Local energies of the spin-½ XXZ chain

Each site n ∈ ℤ has a spin Sₙ of length ½ (ħ = 1), and

H = Σₙ [SˣₙSˣₙ₊₁ + SʸₙSʸₙ₊₁ + 2 SᶻₙSᶻₙ₊₁].

Bound the ground-state energy per site, e, by Barta's inequality with Jastrow functions.

Bounds are rounded outwards (lower ones down, upper ones and ⟨H⟩ up), but a fraction's decimal after ≈ is rounded to the nearest. Gaps come from the printed bounds.

Turning S₁, S₃, … by π about z leaves no positive off-diagonal element. The ground state is then nonnegative, so for any ψ > 0, e is an average of the local energy Hψ/ψ per site over configurations, and at least its minimum.

For ψ = 1 the local energy is 0.5 on the repeated pattern ↑, −1 on ↑↓, −0.5 on ↑↑↓ and −0.25 on ↑↑↑↓, and a search of all patterns finds nothing lower than −1.

For ψ = Πₙ u^(2 SᶻₙSᶻₙ₊₁), lowering Sᶻₙ and raising Sᶻₙ₊₁ multiplies ψ by u^(−2Sᶻₙ₋₁ + 2Sᶻₙ₊₂) (with the values before the move).

pattern | local energy | at u = 3/5
↑ | 0.5 | 0.5000
↑↓ | −0.5 − 0.5u² | −0.6800
↑↑↓ | −0.5 | −0.5000
↑↑↑↓ | −0.25 | −0.2500
↑↑↓↓ | −0.25u⁻² | −0.6944

Each piece of the local energy depends on at most four consecutive spins, so a configuration is a path through overlapping words, and the lowest is a cycle. The table shows a few, including the lowest from a search of them all, the pattern ↑↑↓↓, so e ≥ −25/36 ≈ −0.6944. In units of 1/900, the pieces that depend on a word's last spin and on none later add up to 450 on ↑↑↑↑, −450 on ↑↑↑↓, −900 on ↑↑↓↑, −800 on ↑↑↓↓, 0 on ↑↓↑↑, −612 on ↑↓↑↓, −450 on ↑↓↓↑, 450 on ↑↓↓↓, 450 on ↓↑↑↑, −450 on ↓↑↑↓, −612 on ↓↑↓↑, 0 on ↓↑↓↓, −800 on ↓↓↑↑, −900 on ↓↓↑↓, −450 on ↓↓↓↑, 450 on ↓↓↓↓. With V equal to −100 on ↑↑↑, −275 on ↑↑↓, 0 on ↑↓↑, −100 on ↑↓↓, −100 on ↓↑↑, 0 on ↓↑↓, −275 on ↓↓↑, −100 on ↓↓↓, adding V(word without its first spin) − V(word without its last) brings each to −625 or more.

For ψ = Πₙ u^(2 SᶻₙSᶻₙ₊₁) v^(2 SᶻₙSᶻₙ₊₂) w^(2 SᶻₙSᶻₙ₊₃), lowering Sᶻₙ and raising Sᶻₙ₊₁ multiplies ψ by u^(−2Sᶻₙ₋₁ + 2Sᶻₙ₊₂) v^(−2Sᶻₙ₋₂ + 2Sᶻₙ₋₁ − 2Sᶻₙ₊₂ + 2Sᶻₙ₊₃) w^(−2Sᶻₙ₋₃ + 2Sᶻₙ₋₂ − 2Sᶻₙ₊₃ + 2Sᶻₙ₊₄).

pattern | local energy | at u = 2/5, v = 7/9, w = 9/10
↑ | 0.5 | 0.5000
↑↓ | −0.5 − 0.5u²v⁻⁴w⁴ | −0.6434
↑↑↓ | −1/6 − (1/3)v²w⁻⁴ | −0.4740
↑↑↑↓ | −0.25w² | −0.2025
↑↑↓↓ | −0.25u⁻²v⁴ | −0.5718
↑↑↑↓↓↓ | 1/6 − (1/6)u⁻²w⁴ | −0.5168
↑↑↓↓↑↓ | −1/3 − (1/12)(u⁻²v⁴w⁻⁴ + u²w⁻⁴) | −0.6442

With words of eight spins, the search finds no cycle below the pattern ↑↑↓↓↑↓, so e ≥ −0.6442.

A matrix-product state of bond dimension 32 gives e ≤ −0.617. Each row below optimizes one factor for every product of z components of its type and of even degree. The factors printed above were simplified, so a row of the same type can do better. A gap is the distance to −0.617 as a fraction of |e| ≈ 0.617.

products | factors | e ≥ | gap | some lowest patterns | ⟨H⟩ in ψ | time
pairs, distance ≤ 1 | 1 | −0.684 | 11% | ↑↓, ↑↑↓↓ | −0.519 | 0.01 s
pairs, distance ≤ 2 | 2 | −0.684 | 11% | ↑↓, ↑↑↓↓ | −0.323 | 0.01 s
pairs, distance ≤ 3 | 3 | −0.643 | 4.2% | ↑↓, ↑↑↓↓, ↑↑↑↓↓↓ | −0.576 | 0.02 s
pairs, distance ≤ 4 | 4 | −0.643 | 4.2% | ↑↓, ↑↑↑↓↓, ↑↑↓↓↓ | −0.569 | 0.02 s
pairs, distance ≤ 5 | 5 | −0.637 | 3.2% | ↑↓, ↑↑↓↑↓↓, ↑↑↓↓↑↓ | −0.577 | 0.04 s
pairs, distance ≤ 6 | 6 | −0.637 | 3.2% | ↑↓, ↑↑↑↑↓↓↓↓, ↑↑↓↑↓↑↓↓ | not computed | 0.1 s
degree ≤ 4, distance ≤ 5 | 15 | −0.630 | 2.1% | ↑↓, ↑↑↓↓, ↑↑↓↓↑↓ | 0.496 | 0.1 s
degree ≤ 4, distance ≤ 6 | 26 | −0.630 | 2.1% | ↑↓, ↑↑↓, ↑↑↓↓ | not computed | 0.7 s

So local energies and that state give −0.630 ≤ e ≤ −0.617. The lower bound comes from the optimized factors of the row “degree ≤ 4, distance ≤ 5”, by a separate certificate that is not printed. For comparison, locally translation-invariant density matrices on seven spins give e ≥ −0.630 (0.2 s).